Is there a gap in a qubit chain with the moves 001 ↔ 010 and 011 ↔ 101?

Each site of an infinite chain has the states |0⟩, |1⟩, and H = Σhᵢ, where hᵢ acts on 3 consecutive sites as P₁ + P₂ + P₃, with orthogonal projectors on
P₁: 3|001⟩ − |010⟩
P₂: |011⟩ − 2|101⟩
P₃: |100⟩
Bound Δ, the infimum of the positive spectrum over all finite defects and domain walls between zero-energy states.

All bounds are rounded outwards (lower ones down, upper ones up). The percentage width comes from the printed bounds, as does the percentage after “at least”, which is rounded down.

The moves conserve the count N(1). Up to period 3, the repeating patterns on which no term acts are 0 and 1.

Upper bounds. H maps a finite defect in such patterns only to other shapes and positions of it, and any positive level among these is at least Δ (z is the Bloch phase per step, tried at ±1). A search of hundreds of defects for low levels gave these examples:
- …000 1 000… only hops, in steps of 1. On it 10H = 20 − 3z − 3z⁻¹. At z = 1 this is 7/5.
- …111 000… cannot move. On it H = 1.
- …111 0 111… only hops, in steps of 1. On it 5H = 5 − 2z − 2z⁻¹. At z = 1 this is 1/5.

On 4 sites, h₁+h₂ splits the strings on which it acts into connected classes:
0001 0010 0100: [[9,−3,0], [−3,10,−3], [0,−3,11]]/10, characteristic polynomial (x − 1)(100x² − 200x + 81), eigenvalues (10 − √19)/10, 1, (10 + √19)/10
0011 0101: [[11,−7], [−7,9]]/10, characteristic polynomial 2x² − 4x + 1, eigenvalues (2 − √2)/2, (2 + √2)/2
0110 1001 1010: [[2,0,−4], [0,19,−3], [−4,−3,9]]/10, characteristic polynomial (x − 1)(50x² − 100x + 1), eigenvalues (10 − 7√2)/10, 1, (10 + 7√2)/10
0111 1011 1101: [[1,−2,0], [−2,5,−2], [0,−2,4]]/5, eigenvalues 0, 3/5, 7/5
1000 (and 1 more with this spectrum): 1

On 5 sites, h₁+h₂+h₃ has these lowest classes:
00001 00010 00100 01000: [[9,−3,0,0], [−3,10,−3,0], [0,−3,20,−3], [0,0,−3,11]]/10, characteristic polynomial (x − 1)(50x³ − 200x² + 236x − 81), eigenvalues 0.612, 1, 1.22, 2.17
00011 00101 00110 01001 01010: [[11,−7,0,0,0], [−7,18,0,−3,0], [0,0,11,0,−7], [0,−3,0,20,−3], [0,0,−7,−3,10]]/10, eigenvalues 0.317, 0.650, 1.63, 1.98, …
00111 01011 01101 10011 10101: [[11,−7,0,0,0], [−7,11,−4,0,0], [0,−4,10,0,−4], [0,0,0,21,−7], [0,0,−4,−7,17]]/10, characteristic polynomial 625x⁵ − 4375x⁴ + 11150x³ − 12625x² + 6071x − 896, eigenvalues 0.256, 0.806, 1.37, 1.90, …
01110 10110 11001 11010: [[2,−4,0,0], [−4,10,0,−4], [0,0,19,−3], [0,−4,−3,9]]/10, characteristic polynomial 250x⁴ − 1000x³ + 1215x² − 430x + 1, eigenvalues 0.00234, 0.620, 1.38, 2.00
01111 10111 11011 11101: [[1,−2,0,0], [−2,5,−2,0], [0,−2,5,−2], [0,0,−2,4]]/5, characteristic polynomial x(x − 1)(25x² − 50x + 17), eigenvalues 0, (5 − 2√2)/5, 1, (5 + 2√2)/5

A short certificate, checked exactly, is M = 0.6{h₁,h₂} + 0.4{h₂,h₃} + {h₁,h₃} + ΣᵢΣ_P aᵢ(P) Pᵢ ≥ 0, where h = ΣP:
projector | a₁, a₂, a₃ | 1 − Σa
P₁ | 0.4, 0.15, 0.31 | 0.14
P₂ | 0.15, 0.55, 0.16 | 0.14
P₃ | 0.1, 0.7, 0.06 | 0.14
The anticommutators have total weight 1 at each distance up to 2, as in H², and farther terms commute and have products ≥ 0. So the translates of M add up to at most H² − 0.14H, and Δ ≥ 0.14.

Lower bounds. Let εₘ be the least nonzero level of m consecutive terms with open ends. Terms more than 2 apart commute, so their products are ≥ 0, and ‖h‖ ≤ 1. Squaring the block and adding its translates, as Knabe did, then gives Δ ≥ (mεₘ − 2²)/(m − 2), which no length below makes positive. More flexibly, a semidefinite program makes Σᵢⱼhᵢhⱼ/(m − |i − j|) − γΣhᵢ/m + Y⊗1 − 1⊗Y ≥ 0 on the block, where Y acts on the excited states of m − 1 terms, within each class of strings that they connect. Over all translates Y cancels and only distant products are missing, so H² ≥ γH and Δ ≥ γ.
m | largest matrix | εₘ ≥ | in the class of | unknowns in Y | γ | seconds
3 | 5 | 0.00234 | 01110 | 20 | 0.199999 | 0.06
4 | 9 | 0.000572 | 011110 | – | not run | 0.02
5 | 14 | 0.000142 | 0111110 | – | not run | 0.02
6 | 28 | 0.00003 | 01111110 | – | not run | 0.04
7 | 48 | 0.000008 | 011111110 | – | not run | 0.05
8 | 90 | 0.000002 | 0111111110 | – | not run | 0.1
9 | 165 | 0.0000005 | 01111111110 | – | not run | 0.2

What mattered at m = 3. Each version of that inequality is limited by a worst block state (uncertified), whose products at distance 0, 1, … add up to about the best γ, in units of its energy. With Y = 0 it has 1, 50, 49% of its energy on successive terms, whereas Y forces equal shares.
version | % of its energy in the leading parts of h | products by distance | γ
Y = 0 | P₁: 49, P₃: 44, P₂: 7 | 1.000, −1.497, ≈0 | none
full | P₂: 100 | 1.000, −0.800, ≈0 | 0.199999

So 0.199999 ≤ Δ ≤ 1/5, a width of under 0.001% of the upper bound. The level ε₉ ≤ 0.0000006, with ≈0, ≈0, ≈0, ≈0, <1, <1, 2, 50, 48% of its energy on successive terms, lies at least 99% below Δ: the ends put it inside the bulk gap.